Moments of a positive wave function for a sextic potential in three dimensions

(a) A particle in three dimensions has H = −∇² + V with V = r⁶/4 + 2r⁴ + 10r² (ħ²/2m = 1). E₀ is its lowest energy with angular momentum ℓ = 1. Enclose E₀ by the method of Handy and Bessis, with no trial state.
(b) As in (a), with V = r⁶ + 4r⁴ + 10r².

Bounds are rounded outwards (lower ones down, upper ones up). Gaps and percentages come from the rounded numbers as printed.

(a) Writing ψ = rYf(r), with Y a spherical harmonic, makes f a radial function in 5 dimensions, with ∇²f = f″ + 4f′/r and weight r⁴.

The lowest eigenfunction f is positive, so μₙ = (r²ⁿ e^(−r⁴/8 − r²), f) are moments of a positive measure; set μ₀ = 1. Moving H onto the test function gives Eμₙ = (H(r²ⁿ e^(−r⁴/8 − r²)), f), which fixes each next moment.

Eμ₀ = 10μ₀ + 19μ₁/2 gives μ₁ = (2E − 20)/19. Now μ₁ ≥ 0, that is E ≥ 10.

Eμ₁ = −10μ₀ + 18μ₁ + 23μ₂/2 gives μ₂ = (4E² − 112E + 1100)/437. By Cauchy–Schwarz, μ₀μ₂ − μ₁² ≥ 0, that is −4E² − 72E + 2925 ≥ 0. Its real zeros are near −37.5 and 19.500. It is negative for E ≥ 19.6, so E₀ < 19.6.

Eμ₂ = −28μ₁ + 26μ₂ + 27μ₃/2 gives μ₃ = (8E³ − 432E² + 10600E − 82960)/11799. By Cauchy–Schwarz, μ₁μ₃ − μ₂² ≥ 0, that is −4E⁴ + 40E³ + 6877E² − 127460E + 343225 ≥ 0. Its real zeros are near −45.0, 3.28, 16.5727 and 35.1. It is negative on [10, 16.57], so E₀ > 16.57.

So 16.57 ≤ E₀ ≤ 19.60, a gap of 17% of the height above the bottom of the well. Numerically (uncertified) E₀ ≈ 17.451. On the same scale the lower bounds 10.00 and 16.57 miss it by 43% and 5.0%, and the upper by 12%.

(b) The lowest eigenfunction f is positive, so μₙ = (r²ⁿ e^(−r⁴/4 − r²), f) are moments of a positive measure; set μ₀ = 1. Moving H onto the test function gives Eμₙ = (H(r²ⁿ e^(−r⁴/4 − r²)), f), which fixes each next moment.

Eμ₀ = 10μ₀ + 13μ₁ gives μ₁ = (E − 10)/13. Now μ₁ ≥ 0, that is E ≥ 10.

Eμ₁ = −10μ₀ + 18μ₁ + 17μ₂ gives μ₂ = (E² − 28E + 310)/221. By Cauchy–Schwarz, μ₀μ₂ − μ₁² ≥ 0, that is −2E² − 12E + 1165 ≥ 0. Its real zeros are near −27.3 and 21.321. It is negative for E ≥ 21.4, so E₀ < 21.4.

Eμ₂ = −28μ₁ + 26μ₂ + 21μ₃ gives μ₃ = (E³ − 54E² + 1514E − 12820)/4641. By Cauchy–Schwarz, μ₁μ₃ − μ₂² ≥ 0, that is −2E⁴ + 44E³ + 2717E² − 55380E + 80650 ≥ 0. Its real zeros are near −36.6, 1.58, 17.718 and 39.3. It is negative on [10, 17.7], so E₀ > 17.7.

So 17.7 ≤ E₀ ≤ 21.4, a gap of 20% of the height above the bottom of the well. Numerically (uncertified) E₀ ≈ 18.89. On the same scale the lower bounds 10.0 and 17.7 miss it by 47% and 6.3%, and the upper by 13%.